Stability against breakup of charges (+1, +2, −1, −1, −1) of masses (5, 1, 1, 1, 1)

Five point charges move in continuous three-dimensional space, with H = Σ pᵢ²/2mᵢ + Σᵢ<ⱼ qᵢqⱼ/rᵢⱼ and ħ = 1. Particles 1 to 5 have charges +1, +2, −1, −1, −1 and masses 5, 1, 1, 1, 1. E is the bottom of the spectrum, at zero total momentum. No exclusion principle is imposed, as if identical particles were bosons or all had different internal states. Labels such as 13 name groups of particles. Is there a bound state, and by how much?

All bounds are rounded outwards (lower ones down, upper ones up), with T and the required −V rounded up. Percentages come from the printed numbers and, except the first trial function's, are rounded down.

By the HVZ theorem the continuum starts at the lowest breakup into two fragments. A trial energy proves binding only against lower bounds on those. A fragment with no attraction counts as 0, and a pair with attraction −g/r and ν = 1/mᵢ + 1/mⱼ has −g²/(2ν). Triples are bounded below by a verified local energy (Barta) or by their pairs, and quadruples by a splitting into triples. Upper bounds come from Gaussians or from their own breakups. Rounded outwards:
13, 14, 15: g = 1, ν = 1.2, energy [−0.41667, −0.41666]
23, 24, 25: g = 2, ν = 2, energy −1
123, 124, 125: [−1.00228, −1.00000], not shown to be below its pair 23
134, 135, 145: [−0.43894, −0.43649], at least 4.7% below its pair 13
234, 235, 245: [−1.47751, −1.47098], at least 47% below its pair 23
1234, 1235, 1245: [−1.63912, −1.51504]
1345: [−0.62596, −0.43649]
2345: [−1.62242, −1.53775]

The breakups, up to symmetry, are:
fragments | their charges | energy
234 + 15 | 0, 0 | [−1.89418, −1.88764]
2345 + 1 | −1, +1 | [−1.62242, −1.53775]
1234 + 5 | +1, −1 | [−1.63912, −1.51504]
134 + 25 | −1, +1 | [−1.43894, −1.43649]
123 + 45 | +2, −2 | [−1.00228, −1.00000]
1345 + 2 | −2, +2 | [−0.62596, −0.43649]
345 + 12 | −3, +3 | 0
The lowest is 234 + 15.

A first trial function is exp(−Σ aᵢⱼrᵢⱼ²), with a₁₃ = a₁₄ = a₁₅ = 0.063, a₂₃ = a₂₄ = a₂₅ = 0.12 and the rest zero. Its kinetic energy is (3/2)Σaν ≈ (3/2)(3 × 0.063 × 1.2 + 3 × 0.12 × 2) ≈ 1.420. Each ⟨1/r⟩ is √(8/(πΩ)), where Ω is the pair's resistance in a network of conductances aᵢⱼ: Ω₁₂ = 8.069, Ω₁₃ = Ω₁₄ = Ω₁₅ = 8.934, Ω₂₃ = Ω₂₄ = Ω₂₅ = 6.421, Ω₃₄ = Ω₃₅ = Ω₄₅ = 10.93. The potential energy is 2 × 0.5618 − 3 × 0.5339 − 6 × 0.6298 + 3 × 0.4827 ≈ −2.809. The total, about −1.389, is 27% short of −1.89418.

Sums of such Gaussians, symmetrized and with every aᵢⱼ locally optimized as a random search adds terms, under a growing cap on their widths, give in ball arithmetic the upper bounds U. Margins are relative, and rounded down.
Gaussians | U | margin below −1.89418 | below −1.88764 (no proof) | seconds
1 | −1.705 | −9.99% | −9.68% | 0.02
4 | −1.914 | 1.04% | 1.39% | 0.09
12 | −1.987 | 4.90% | 5.26% | 0.5
35 | −2.00143 | 5.66% | 6.02% | 1.7
100 | −2.00401 | 5.79% | 6.16% | 6.0
300 | −2.00435 | 5.81% | 6.18% | 36

U first passes −1.89418 with four Gaussians. The system is bound, by at least 0.110. A separate splitting of H into triples gives E ≥ −2.5228, so the binding energy is at most 0.636.

In the last trial state (⟨1/r⟩ is rounded so as to raise the energy, and ⟨r⟩ is uncertified):
pairs | qᵢqⱼ | ⟨1/r⟩ | ⟨r⟩ | ⟨r⟩ of the pair alone
12 | +2 | 0.46232 | 2.65 | –
13, 14, 15 | −1 | 0.61246 | 2.40 | 1.80
23, 24, 25 | −2 | 0.75264 | 2.10 | 1.50
34, 35, 45 | +1 | 0.47331 | 2.78 | –
Its potential energy is thus V ≤ −4.0086, and its kinetic energy is found to be T ≤ 0.43317/m₁ + 0.72500/m₂ + 0.39758/m₃ + 0.39758/m₄ + 0.39758/m₅. For other masses the same state, best dilated, gives E ≤ −V²/(4T). That proves binding if it's below each breakup whose fragments don't have opposite charges, since a 1/r tail binds any that do. For a fragment of three or more, lighter particles keep the lower bound, and ones f times as heavy at worst multiply it by f. For example:
change | T | E ≤ | those breakups ≥ | verdict
m₁ × 0.8 | 2.0261 | −1.9827 | −1.8776 (13 + 245) | bound
m₁ × 1.25 | 1.9871 | −2.0216 | −1.9086 (13 + 245) | bound
m₂ × 0.8 | 2.1857 | −1.8379 | −1.8942 (13 + 245) | undecided
m₂ × 1.25 | 1.8594 | −2.1604 | −2.2636 (13 + 245) | undecided
m₃ × 0.8 | 2.1038 | −1.9095 | −1.8942 (14 + 235) | bound
m₃ × 1.25 | 1.9249 | −2.0869 | −2.2636 (14 + 235) | undecided
m₃, m₄ and m₅ × 0.8 | 2.3026 | −1.7446 | −1.8224 (13 + 245) | undecided
m₃, m₄ and m₅ × 1.25 | 1.7659 | −2.2748 | −2.3469 (13 + 245) | undecided
At the original masses it's enough that −V ≥ 3.8971 > √(4 × 2.0044 × 1.89418). The repulsions add up to at most 2.345 and can only raise thresholds, so they could all be 4.7% stronger.